An acceptor in a spherical valence band in an exchange field

The Luttinger parameters are γ₁ = 1 and γ₂ = γ₃ = 0.2. With spin-3/2 matrices J, in effective atomic units, H = 0.75p² − 0.2(p·J)² − 0.05J_z − 1/r. Enclose E, the lowest level with F_z = L_z + J_z = 1/2 and even parity, in the 3D continuum.

Bounds are rounded outwards (lower ones down, upper ones up). Gaps and percentages come from the printed numbers.

The bands' inverse masses are 0.6 and 1.4. At p = 0 the states J_z = 3/2, 1/2, −1/2, −3/2 have energies −0.075, −0.025, 0.025 and 0.075, so the lowest edge is E₀ = −0.075. The kinetic energy is ½p·Gp for a 12×12 matrix G, whose symmetric choice has eigenvalues 0.2 (×4), 1.2 (×6) and 2 (×2). The momenta commute, so 0.4iε_abc J_c can be added to G_ab for free, which makes them 0.6 (×10) and 3 (×2).

The kinetic energy is at least 0.3p², and the sector's lowest Coulomb level has n = 1, so E ≥ −1/(2·0.6·1²) − 0.075 ≥ −0.9084. From above, the trial function e^(−λr) with nℓ, m, spin = 1s, 0, 1/2 has ⟨H⟩ = 0.5λ² − λ − 0.025, and λ = 1 gives E ≤ −0.525.

To prove E ≥ ε, show that H − ε has no negative eigenvalue. For a share t of the kinetic energy, write H − ε = [t(p² + λ²)/2 − 1/r] + W. The bracket is diagonal in the Sturmians, which are Coulomb functions with the common exponent λ and ⟨1/r⟩ = 1. Its entries are tλn − 1, with n = radial nodes + ℓ + 1, so only the first few are negative. W is a sum of squares ‖Xψ‖². Projecting each Xψ on a few Sturmians can only lower it, and leaves a finite matrix (Bazley–Fox).

Take t = 0.59, λ = 1.45 and ε = −0.6953, so that W = ½p·(G − 0.59)p + diag(0.0000625, 0.0500625, 0.1000625, 0.1500625). Drop the last term, which is positive. Let c₁ to c₇ be ψ's coefficients on (nℓ, m, spin) = (1s, 0, 1/2), (2s, 0, 1/2), (3s, 0, 1/2), (3d, 2, −3/2), (3d, 1, −1/2), (3d, 0, 1/2), (3d, −1, 3/2). The bracket is nonnegative on all others, and on these it gives
  −0.1445c₁² + 0.711c₂² + 1.5665c₃² + 1.5665c₄² + 1.5665c₅² + 1.5665c₆² + 1.5665c₇².
Projected on n ≤ 2, the term in p·(G − t)p adds
  0.2229(c₁ − (√3/3)c₃ + (80√3/123)c₄ − (40√6/123)c₆ + (80√3/123)c₇)²
  + 0.5943(c₄ − 0.8452c₅ + 0.6817c₆ − 0.4760c₇)²
  + 0.01773(c₅ − 0.7211c₆ + 0.6784c₇)²
  + 0.01542(c₆ − 0.5534c₇)²
  + 0.01175(c₇)².
The sum has the diagonal 0.0784, 0.711, 1.64, 2.44, 2.01, 2.01, 2.01. Eliminating c₇ down to c₁ gives the pivots 2.01, 1.93, 1.93, 2.31, 1.62, 0.711, 0.0049. With no negative pivots, E ≥ −0.6953.

Now every square is projected on n ≤ N + 1 and ℓ ≤ max ℓ + 1. The upper bound is Rayleigh–Ritz's on n ≤ N, with its own λ, and both are checked in interval arithmetic.
N | max ℓ | functions | λ | t | lower | upper | gap/binding | seconds, given λ
1 | 0 | 1 | 1.4 | 0.58 | −0.653 | −0.525 | 0.24 | 0.06
2 | 1 | 2 | 1.3 | 0.59 | −0.632 | −0.525 | 0.20 | 0.06
3 | 2 | 7 | 1.3 | 0.59 | −0.620 | −0.6031 | 0.032 | 0.06
5 | 4 | 21 | 1.3 | 0.59 | −0.6129 | −0.60855 | 0.0081 | 0.06
7 | 5 | 39 | 1.3 | 0.59 | −0.6110 | −0.60908 | 0.0036 | 0.08
10 | 6 | 82 | 1.3 | 0.59 | −0.61004 | −0.609288 | 0.0014 | 0.08
14 | 7 | 134 | 1.3 | 0.59 | −0.60964 | −0.609337 | 5.7e-4 | 0.1
20 | 8 | 260 | 1.3 | 0.59 | −0.60946 | −0.609347 | 2.1e-4 | 0.2
28 | 10 | 468 | 1.3 | 0.59 | −0.609394 | −0.609349 | 8.4e-5 | 0.7
34 | 12 | 682 | 1.3 | 0.59 | −0.609375 | −0.609349 | 4.9e-5 | 1
The binding energy obeys 0.534349 ≤ E₀ − E ≤ 0.534375, and relative gaps use its lower end. The earlier lower bounds fall short of the best upper one by 56% (heaviest mass) and 16% (the worked projection).

Keeping only the lowest angular momenta, at N = 20 and the same λ, with t searched afresh:
max ℓ | its weight in ψ at N = 34 (uncertified) | lower | upper
0 | 0.9321 | −0.6173 | −0.524
2 | 0.0678 | −0.60947 | −0.609338
4 | 5.6e-6 | −0.60946 | −0.609347
6 | 5.5e-12 | −0.60946 | −0.609347

The best Ritz function's moments (uncertified), with the first trial's in brackets, are ⟨1/r⟩ ≈ 1.17 (1.00), ⟨r⟩ ≈ 1.31 (1.50), ⟨p²⟩ ≈ 1.57 (1.00), ⟨J_z⟩ ≈ 0.485 (0.500) and ⟨J_z²⟩ ≈ 0.359 (0.250).

Varying the coefficient of −J_z:
coefficient of −J_z | E₀ | binding at least | at most
0 | 0 | 0.58540 | 0.58546
0.025 | −0.0375 | 0.55979 | 0.55986
0.05 | −0.075 | 0.53434 | 0.53438
0.1 | −0.15 | 0.48389 | 0.48396
0.2 | −0.3 | 0.38462 | 0.38472

The sector's lowest level of H + gJ_z is concave in g, and its slope is the mean ⟨J_z⟩. So the chords between lower bounds at ±g and E ≤ −0.609349 enclose that mean.
g | lower at g | lower at −g | mean ≥ | ≤
0.01 | −0.604536 | −0.614239 | 0.4813 | 0.4890
0.002 | −0.608405 | −0.610346 | 0.472 | 0.499
0.0002 | −0.609278 | −0.609472 | 0.35 | 0.62